Weighted cluster bounds for the t–Jz model on a chain with four-rings and four sites per cell at n = 5/8

Spin-½ electrons move on an infinite one-dimensional lattice with sites A, B, C and D in each cell, and the operators c are projected so that no site is doubly occupied. Each cell's bonds, with the far end's cell offset in brackets, are of three types:
  α: A–B, A–D, B–C, C–D
  β: B–B(1), D–D(1)
  γ: B–D(1)
Coordination numbers are 2 for A and C, and 5 for B and D.

  H = Σ_bonds [−t T_ij + Jz(Sᶻ_i Sᶻ_j − (1/4) n_i n_j)],

with T_ij = Σ_σ (c†_iσ c_jσ + h.c.), n_i = n_i↑ + n_i↓ and S_i the spin at i. Here t = 1 and Jz = 1. There are n = 5/8 electrons per site, or 5/2 per cell, with any magnetization, and e is the ground-state energy per site. How well do clusters of 2 to 10 sites bound e from below?

Bounds are rounded outwards (lower ones down, upper ones up). Unless stated otherwise, gaps and percentages come from the printed numbers.

Single bonds. Sharing each site's terms equally among its bonds writes H − μ Σ n_i, with μ = 1.5, as a sum of two-site operators h.
  α, 4 per cell (1 = A, 2 = B): h = −T_12 + Sᶻ_1 Sᶻ_2 − 0.25 n_1 n_2 − 0.75 n_1 − 0.3 n_2. With N = 0 to 2 electrons the lowest levels are 0, −1.55 and −1.55.
  β, 2 per cell (1 = B, 2 = B): h = −T_12 + Sᶻ_1 Sᶻ_2 − 0.25 n_1 n_2 − 0.3(n_1 + n_2). The levels are 0, −1.3 and −1.1.
  γ, 1 per cell (1 = B, 2 = D): the same h as β.
A cell has ⟨Σ n_i⟩ = 2.5, so e ≥ [4 × (−1.55) + 2 × (−1.3) − 1.3 + 1.5 × 2.5]/4 = −1.5875.

Upper bounds come from trial states. Uncorrelated sites, filled at random, have energy −175/1024. A Fermi sea with one fixed spin direction on each site (a net spin of 0.31 per site) gives e ≤ −0.8012. Matrix-product states of bond dimension 16, 40 and 100 give e ≤ −0.9169, −0.9313 and −0.9335. Large domains of trial states with densities 1/2 and 1 give e ≤ −0.9346. A gap is the distance from a lower bound to −0.9346, relative to the energy −175/1024 + 0.9346 ≈ 0.7637 gained over the uncorrelated sites.

Anderson's clusters. Averaging a ground state over the lattice's symmetries keeps its energy and gives equivalent terms equal means. The equivalent sites are A ~ C and B ~ D. So if a cluster operator h has the same total coefficient, for each type of term, as one cell of H − μ Σ n_i, then 4e − 2.5μ = ⟨h⟩, which is at least the lowest level λ of h over all sectors of particle number and Sᶻ. Each bound has its own best μ, and a cluster's means refer to a mixture of the lowest states of h with the right density. Several clusters (I, II, …) may share h, and then their λ add. In equal sharing, each of them counts once for every symmetric copy that it has per cell. The table gives the lower bound on e when each total is shared equally, and when the shares are optimized. Sites are named by position, so B1 is site B of cell 1.
row | sites | shape | bonds | largest sector | equal weights | optimized | gap | seconds
(a) | A0 B0 D1; B0 D0 D1 | path; path | 1α 1γ; 1β 1γ | 6 | −1.5972 | −1.4944 | 73% | 0.1
(b) | A0 B0 D1; A0 D0 D1 | path; path | 1α 1γ; 1α 1β | 6 | −1.4673 | −1.4426 | 67% | 0.1
(c) | A0 B0 D0 D1 | 4-ring | 2α 1β 1γ | 12 | −1.2865 | −1.2833 | 46% | 0.1
(d) | A0 B0 C0 D0 D1 | three 4-rings | 4α 1β 1γ | 30 | −1.1389 | −1.1297 | 26% | 0.2
(e) | B0 A1 B1 C1 D1 D2 | six 4-rings | 4α 2β 2γ | 90 | −1.0388 | −1.0352 | 13% | 0.2
(f) | A0 B0 C0 D0 A1 B1 D1 | four 4-rings | 6α 2β 1γ | 210 | −1.0967 | −1.0732 | 18% | 0.9
(g) | B0 D0 A1 B1 C1 D1 D2 | six 4-rings, one dangling site | 4α 3β 2γ | 210 | −1.0221 | −0.9933 | 7.7% | 1
(h) | A0 B0 C0 D0 A1 B1 C1 D1 | six 4-rings | 8α 2β 1γ | 560 | −1.0526 | −1.0428 | 14% | 1
(i) | B0 D0 A1 B1 C1 D1 B2 D2 | six 4-rings, two dangling sites | 4α 4β 2γ | 560 | −1.0037 | −0.9788 | 5.8% | 2
(j) | A0 B0 C0 D0 A1 B1 C1 D1 D2 | nine 4-rings | 8α 3β 2γ | 1680 | −1.0135 | −0.9815 | 6.1% | 7
(k) | A0 B0 D0 A1 B1 C1 D1 B2 D2 | seven 4-rings, one dangling site | 6α 4β 2γ | 1680 | −1.0404 | −0.9769 | 5.5% | 10
(l) | B0 A1 B1 C1 D1 A2 B2 C2 D2 D3 | twelve 4-rings | 8α 4β 3γ | 4200 | −0.9892 | −0.9702 | 4.7% | 12
With equal weights (f), (h), (j) and (k) each lose to some smaller cluster. Optimized, (i) with 8 sites beats every equal-weight row. At equal size, optimized (i) beats (h) and (k) beats (j) despite having fewer bonds.

Number the sites as listed, from 1. Row (a) has bonds α 12, γ 23 in I and β 23, γ 13 in II. Its optimized weights, at μ = 0.82, round to
  h on I = −4 T_12 − 0.45 T_23 + 4 Sᶻ_1 Sᶻ_2 + 0.69 Sᶻ_2 Sᶻ_3 − n_1 n_2 − 0.24 n_2 n_3 − 1.64 n_1 − 1.39 n_2 + 0.39 n_3.
  h on II = −2 T_23 − 0.55 T_13 + 2 Sᶻ_2 Sᶻ_3 + 0.31 Sᶻ_1 Sᶻ_3 − 0.5 n_2 n_3 − 0.01 n_1 n_3 + 0.21 n_1 − 0.28 n_2 − 0.57 n_3.
With 0, 1, 2, … electrons the lowest levels are about 0.00, −5.534, −5.534, −5.05 on I; 0.00, −2.491, −2.494, −1.73 on II. The proved minima give e ≥ [−5.5340 − 2.4942 + 0.82 × 2.5]/4 ≥ −1.4946. A separate certificate, not shown, has less rounded coefficients, and its own minima over all particle numbers give −1.4944.

Row (d) has bonds α 12 14 23 34, β 45, γ 25. Its optimized weights, at μ = 0.2, round to
  h = −1.54(T_12 + T_23)/2 − 2.46(T_14 + T_34)/2 − 2 T_45 − T_25 + 1.75(Sᶻ_1 Sᶻ_2 + Sᶻ_2 Sᶻ_3)/2 + 2.25(Sᶻ_1 Sᶻ_4 + Sᶻ_3 Sᶻ_4)/2 + 2 Sᶻ_4 Sᶻ_5 + Sᶻ_2 Sᶻ_5 − 0.17(n_1 n_2 + n_2 n_3)/2 − 0.83(n_1 n_4 + n_3 n_4)/2 − 0.5 n_4 n_5 − 0.25 n_2 n_5 − 0.4(n_1 + n_3)/2 − 0.31 n_2 + 0.13 n_4 − 0.22 n_5.
The levels are about 0.00, −3.13, −5.015, −5.019, −5.021, −4.30. The proved minimum gives e ≥ [−5.0208 + 0.2 × 2.5]/4 = −1.1302. A separate certificate with less rounded coefficients gives −1.1297.

Row (e) has bonds α 23 25 34 45, β 13 56, γ 15 36. Its optimized weights, at μ = 0.12, round to
  h = −4(T_23 + T_25 + T_34 + T_45)/4 − 2(T_13 + T_56)/2 − (T_15 + T_36)/2 + 4(Sᶻ_2 Sᶻ_3 + Sᶻ_2 Sᶻ_5 + Sᶻ_3 Sᶻ_4 + Sᶻ_4 Sᶻ_5)/4 + 2(Sᶻ_1 Sᶻ_3 + Sᶻ_5 Sᶻ_6)/2 + (Sᶻ_1 Sᶻ_5 + Sᶻ_3 Sᶻ_6)/2 − (n_2 n_3 + n_2 n_5 + n_3 n_4 + n_4 n_5)/4 − 0.5(n_1 n_3 + n_5 n_6)/2 − 0.25(n_1 n_5 + n_3 n_6)/2 − 0.24(n_2 + n_4)/2 + 0.05(n_1 + n_6)/2 − 0.29(n_3 + n_5)/2.
The levels are about 0.00, −2.61, −4.38, −4.441, −4.441, −4.34, −3.98. The proved minimum gives e ≥ [−4.4407 + 0.12 × 2.5]/4 ≥ −1.0352.

Row (i) has bonds α 34 36 45 56, β 14 26 47 68, γ 16 48. In its certificate, at μ = 0.16, h is the sum over rows of the coefficient times the average of the operators.
operators | equal share | mean at equal shares (uncertified) | optimized coefficient, rounded
T_ij on β bonds, total −2:
  T_14, T_68 | 1/2 | 0.25 | −1.24
  T_26, T_47 | 1/2 | 0.46 | −0.76
Sᶻ_i Sᶻ_j on β bonds, total 2:
  Sᶻ_1 Sᶻ_4, Sᶻ_6 Sᶻ_8 | 1/2 | −0.03 | 1.09
  Sᶻ_2 Sᶻ_6, Sᶻ_4 Sᶻ_7 | 1/2 | −0.02 | 0.91
n_i n_j on β bonds, total −0.5:
  n_1 n_4, n_6 n_8 | 1/2 | 0.45 | 0.01
  n_2 n_6, n_4 n_7 | 1/2 | 0.42 | −0.51
n_i on B and D, total −0.32:
  n_1, n_8 | 1/3 | 0.80 | −0.12
  n_2, n_7 | 1/3 | 0.83 | 0.25
  n_4, n_6 | 1/3 | 0.57 | −0.45
The terms that leave no choice add −4(T_34 + T_36 + T_45 + T_56)/4 − (T_16 + T_48)/2 + 4(Sᶻ_3 Sᶻ_4 + Sᶻ_3 Sᶻ_6 + Sᶻ_4 Sᶻ_5 + Sᶻ_5 Sᶻ_6)/4 − (n_3 n_4 + n_3 n_6 + n_4 n_5 + n_5 n_6)/4 + (Sᶻ_1 Sᶻ_6 + Sᶻ_4 Sᶻ_8)/2 − 0.25(n_1 n_6 + n_4 n_8)/2 − 0.32(n_3 + n_5)/2.
The levels are about 0.00, −2.50, −4.17, −4.274, −4.313, −4.316, −4.317, −4.302, −4.14. The proved minimum gives e ≥ [−4.3168 + 0.16 × 2.5]/4 = −0.9792. A separate certificate with less rounded coefficients gives −0.9788. Equal weights let ⟨n_2⟩ exceed ⟨n_4⟩ by 0.26, and the optimum brings both to about 0.63.

Reweighting (i) gains 0.0249, or 36% of its gap at equal weights. By the unrounded bounds of separate runs, reweighting only n_i gives 59% of that gain, only T_ij gives 25%, only n_i n_j gives under 1% and only Sᶻ_i Sᶻ_j gives under 1%. Reweighting all but n_i gives 40%, all but T_ij gives 82%, all but n_i n_j gives 98% and all but Sᶻ_i Sᶻ_j gives over 99%.

The gap 0.0442 of (i) splits among the terms of H by the difference of their uncertified means:
term | coefficient per site | mean in the bound | in the best trial state | part of the gap
T_ij on α bonds | −1 | 0.48390 | 0.45233 | 0.032
T_ij on β bonds | −0.5 | 0.42765 | 0.19472 | 0.116
T_ij on γ bonds | −0.25 | 0.19049 | 0.28902 | −0.025
Sᶻ_i Sᶻ_j on α bonds | 1 | −0.05072 | −0.08227 | −0.032
n_i n_j on α bonds | −0.25 | 0.34896 | 0.37668 | −0.007
Sᶻ_i Sᶻ_j on β bonds | 0.5 | −0.03788 | −0.06876 | −0.015
n_i n_j on β bonds | −0.125 | 0.36254 | 0.44631 | −0.010
Sᶻ_i Sᶻ_j on γ bonds | 0.25 | −0.02528 | −0.07458 | −0.012
n_i n_j on γ bonds | −0.0625 | 0.39755 | 0.43859 | −0.003

Result: −0.9702 ≤ e ≤ −0.9346, a gap of 4.7%. The lower bound comes from row (l), by a separate certificate that is not shown. The best single-domain mean-field energy found, −0.8012, is too high by 0.1334 to 0.1690.